Certifying the spin gap of the anion of hydroquinone in the Pariser–Parr–Pople model

The neutral parent is C₆H₆O₂, with the SMILES Oc1ccc(O)cc1. Its eight heavy atoms, numbered in that order, have one π orbital each, and the eight bonds are 1–2–3–4–5–6, 7–8, 2–8 and 5–7. The Hamiltonian is H = −t Σ hᵢⱼ + Σ εᵢnᵢ + U Σ nᵢ↑nᵢ↓ + Σ Vᵢⱼ(nᵢ − zᵢ)(nⱼ − zⱼ), where hᵢⱼ = Σσ (c†ᵢσ cⱼσ + h.c.) hops along a bond. Here t = 2.4 eV and U = 11.26 eV. The site energy εᵢ is −12 eV on oxygens 1 and 6, and 0 elsewhere. The core charge zᵢ is 2 on atoms 1 and 6, and 1 elsewhere. The geometry is idealized as flat, with bonds of 1.4 Å, regular rings and radial bonds from the rings. The last sum has each pair of atoms once. At r Å apart, Vᵢⱼ is Ohno's form U/√(1 + (Ur/14.4)²) rounded to 0.01 eV, which at the shortest distances gives 7.59 eV at 1.40 Å, 5.25 eV at 2.425 Å and 4.68 eV at 2.80 Å.

For 11 π electrons in this finite lattice model, E(S) is the lowest energy with total spin S. Which spin lies lowest, and by how much?

Bounds are rounded outwards (lower ones down, upper ones up). Gaps and percentages come from the rounded numbers.

The Hückel levels are −12.507, −12.492, −4.560, −2.400, −2.026, 2.400, 2.666 and 4.917 eV, so 11 free electrons leave an open shell, with one in the orbital at 2.400 eV. Atom by atom, the frontier orbital is (0, 0, 0.50, −0.50, 0, 0, 0.50, −0.50) at 2.400 eV.

S | multiplets | free electrons | E(S) ≤ (numerical eigenvector)
1/2 | 1,008 | −65.57 | −29.369
3/2 | 504 | −60.88 | −25.689
5/2 | 56 | −53.56 | −20.382

The trial states suggest Δ = E(3/2) − E(1/2) ≈ 3.680 eV, but a positive lower bound on Δ needs a lower bound on E(3/2) above −29.369 eV. We minimize ⟨H⟩ over moments for which ⟨A†B⟩ is a positive semidefinite matrix, and verify the dual solution in interval arithmetic. The sector enters as ⟨A†Z⟩ = 0 for Z = Σnᵢ − 11 and the total Sᶻ − S and S⁺, which annihilate a multiplet's top state. Operators that lead to an impossible sector are set to annihilate the state. Moments are averaged over the four permutations of the atoms that preserve H. Rung 0 draws A and B from 1, cᵢσ, nᵢ, nᵢ↑nᵢ↓, cᵢ↑cᵢ↓ and the spins Sᵢ, and each later rung adds a family, all together with adjoints, spin-rotated images and i ↔ j.

rung | added | moments | seconds | E(1/2) ≥ | E(3/2) ≥ | Δ ≥ | Δ ≤
0 | – | 137 and 137 | 0.3 | −33.438 | −28.926 | 0.443 | 7.749
1 | nᵢ↓cᵢ↑ on the 8 atoms | 193 and 193 | 0.5 | −32.253 | −28.221 | 1.148 | 6.564
2 | c†c and cc on all 28 pairs (the D, Q and G conditions) | 1001 and 1001 | 20 | −29.515 | −25.717 | 3.652 | 3.826
3 | Sᶻᵢcⱼ↑ + S⁻ᵢcⱼ↓ on the 8 bonds | 1115 and 1115 | 22 | −29.515 | −25.717 | 3.652 | 3.826
4 | nᵢcⱼ↑ on the 8 bonds | 1320 and 1320 | 25 | −29.507 | −25.717 | 3.652 | 3.818
5 | c†ⱼ↓cᵢ↑cᵢ↓ on the 8 bonds | 1596 and 1596 | 27 | −29.494 | −25.717 | 3.652 | 3.805
6 | Sᶻᵢcₖ↑ + S⁻ᵢcₖ↓ on the 10 pairs i, k two bonds apart | 2053 and 2053 | 47 | −29.480 | −25.717 | 3.652 | 3.791

Rung 0 is the first to prove Δ > 0, and the last bracket is 3.8% as wide as the expected gap. For the other spins, a certified diagonalization gives E(5/2) ≥ −20.383 eV. So the ground state is a doublet, and these bounds put every other spin at least 3.652 eV higher. Here the sectors are small enough for verified Cholesky factorizations of H − E. With the numerical eigenvectors they give −29.3696 ≤ E(1/2) ≤ −29.3695 eV and −25.6893 ≤ E(3/2) ≤ −25.6892 eV, so 3.6802 ≤ Δ ≤ 3.6804 eV. The differences of each rung's two lower bounds, 4.032, 3.798, 3.798, 3.790, 3.777 and 3.763 eV from rung 1 on, are only estimates. At rung 6, a rotation-invariant mixture with only ⟨S²⟩ ≥ 15/4 has 925 moments and gives E(3/2) ≥ −26.416 eV, a loss of 0.699 eV. Keeping Sᶻ = 3/2 but dropping the condition on S⁺ gives −25.717 eV, with no loss at these digits.

Some uncertified moments at rung 6, beside the symmetry-averaged trial states', are:

moment | S = 1/2, optimum | S = 1/2, trial | S = 3/2, optimum | S = 3/2, trial
⟨Sᶻ₁⟩ | −0.001 | −0.003 | 0.043 | 0.043
⟨Sᶻ₂⟩ | −0.014 | −0.034 | 0.298 | 0.302
⟨Sᶻ₃⟩ | 0.133 | 0.143 | 0.204 | 0.202
⟨h₁₂⟩ | 0.485 | 0.500 | 0.583 | 0.588
⟨h₂₃⟩ | 1.211 | 1.253 | 0.645 | 0.642
⟨h₃₄⟩ | 0.846 | 0.789 | 1.097 | 1.115
electrons per orbital at −2.400 | 1.962 | 1.972 | 1.951 | 1.968
electrons per orbital at −2.026 | 1.944 | 1.948 | 1.087 | 1.071
electrons per orbital at 2.400 | 0.915 | 1.002 | 1.007 | 1.008
electrons per orbital at 2.666 | 0.164 | 0.066 | 0.963 | 0.964
electrons per orbital at 4.917 | 0.056 | 0.046 | 0.090 | 0.082